Stability against breakup of an exciton on a neutral donor with hole mass 2 and electron mass 1 in a plane

Four point charges move in a continuous plane, with H = Σ pᵢ²/2mᵢ + Σᵢ<ⱼ qᵢqⱼ/rᵢⱼ and ħ = 1. Particles 1 to 4 have charges +1, +1, −1, −1 and masses ∞, 2, 1, 1. E is the bottom of the spectrum, with identical particles symmetric in space. Labels such as 13 name groups of particles. Is there a bound state, and by how much?

All bounds are rounded outwards (lower ones down, upper ones up), with T and the required −V rounded up. Percentages come from the printed numbers and, except the first trial function's, are rounded down.

By the HVZ theorem the continuum starts at the lowest breakup into two fragments. A trial energy proves binding only against lower bounds on those. A fragment with no attraction counts as 0, and a pair with attraction −g/r and ν = 1/mᵢ + 1/mⱼ has −2g²/ν. Triples are bounded below by a verified local energy (Barta) or by their pairs. Upper bounds come from Gaussians or from their own breakups. Rounded outwards:
13, 14: g = 1, ν = 1, energy −2
23, 24: g = 1, ν = 1.5, energy [−1.3334, −1.3333]
123, 124: [−2.0811, −2.0655], at least 3.2% below its pair 13
134: [−2.2576, −2.2402], at least 12% below its pair 13
234: [−1.4961, −1.4861], at least 11% below its pair 23

The breakups, up to symmetry, are:
fragments | their charges | energy
13 + 24 | 0, 0 | [−3.3334, −3.3333]
134 + 2 | −1, +1 | [−2.2576, −2.2402]
123 + 4 | +1, −1 | [−2.0811, −2.0655]
234 + 1 | −1, +1 | [−1.4961, −1.4861]
12 + 34 | +2, −2 | 0
The lowest is 13 + 24.

A first trial function is exp(−Σ aᵢⱼrᵢⱼ²), with a₁₃ = a₁₄ = 0.71, a₂₃ = a₂₄ = 0.28 and the rest zero. Its kinetic energy is Σaν ≈ (2 × 0.71 × 1 + 2 × 0.28 × 1.5) ≈ 2.26. Each ⟨1/r⟩ is √(2π/Ω), where Ω is the pair's resistance in a network of conductances aᵢⱼ: Ω₁₂ = 2.490, Ω₁₃ = Ω₁₄ = 1.209, Ω₂₃ = Ω₂₄ = 2.291, Ω₃₄ = 2.020. The potential energy is 1.589 − 2 × 2.280 − 2 × 1.656 + 1.764 ≈ −4.52. The total, about −2.26, is 32% short of −3.3334.

Sums of such Gaussians, symmetrized and with every aᵢⱼ locally optimized as a random search adds terms, under a growing cap on their widths, give in ball arithmetic the upper bounds U. Margins are relative, and rounded down.
Gaussians | U | margin below −3.3334 | seconds
1 | −2.75 | −17.6% | 0.02
3 | −3.37 | 1.09% | 0.07
8 | −3.67 | 10.0% | 0.3
20 | −3.7557 | 12.6% | 0.9
60 | −3.7722 | 13.1% | 2.7
200 | −3.7735 | 13.2% | 12

U first passes −3.3334 with three Gaussians. The system is bound, by at least 0.440. A separate splitting of H into triples gives E ≥ −4.762, so the binding energy is at most 1.43.

In the last trial state (⟨1/r⟩ is rounded so as to raise the energy, and ⟨r⟩ is uncertified):
pairs | qᵢqⱼ | ⟨1/r⟩ | ⟨r⟩ | ⟨r⟩ of the pair alone
12 | +1 | 1.5588 | 0.897 | –
13, 14 | −1 | 3.0978 | 0.677 | 0.500
23, 24 | −1 | 2.2337 | 0.858 | 0.750
34 | +1 | 1.5573 | 1.02 | –
Its potential energy is thus V ≤ −7.5469, and its kinetic energy is found to be T ≤ 1.2111/m₂ + 1.5841/m₃ + 1.5841/m₄. For other masses the same state, best dilated, gives E ≤ −V²/(4T). That proves binding if it's below each breakup whose fragments don't have opposite charges, since a 1/r tail binds any that do. For example:
change | T | E ≤ | those breakups ≥ | verdict
m₂ × 0.5 | 4.3793 | −3.251 | −3.000 (13 + 24) | bound
m₂ × 0.9 | 3.8411 | −3.706 | −3.286 (13 + 24) | bound
m₂ × 1.1 | 3.7187 | −3.829 | −3.375 (13 + 24) | bound
m₂ × 2 | 3.4710 | −4.102 | −3.600 (13 + 24) | bound
m₃ × 0.5 | 5.3579 | −2.657 | −2.800 (14 + 23) | undecided
m₃ × 0.9 | 3.9498 | −3.604 | −3.242 (14 + 23) | bound
m₃ × 1.1 | 3.6298 | −3.922 | −3.534 (13 + 24) | bound
m₃ × 2 | 2.9817 | −4.775 | −5.334 (13 + 24) | undecided
m₃ and m₄ × 0.5 | 6.9420 | −2.051 | −1.800 (13 + 24) | bound
m₃ and m₄ × 0.9 | 4.1258 | −3.451 | −3.042 (13 + 24) | bound
m₃ and m₄ × 1.1 | 3.4858 | −4.084 | −3.620 (13 + 24) | bound
m₃ and m₄ × 2 | 2.1897 | −6.502 | −6.000 (13 + 24) | bound
At the original masses it's enough that −V ≥ 7.0936 > √(4 × 3.7738 × 3.3334). The repulsions add up to at most 3.117 and can only raise thresholds, so they could all be 14% stronger.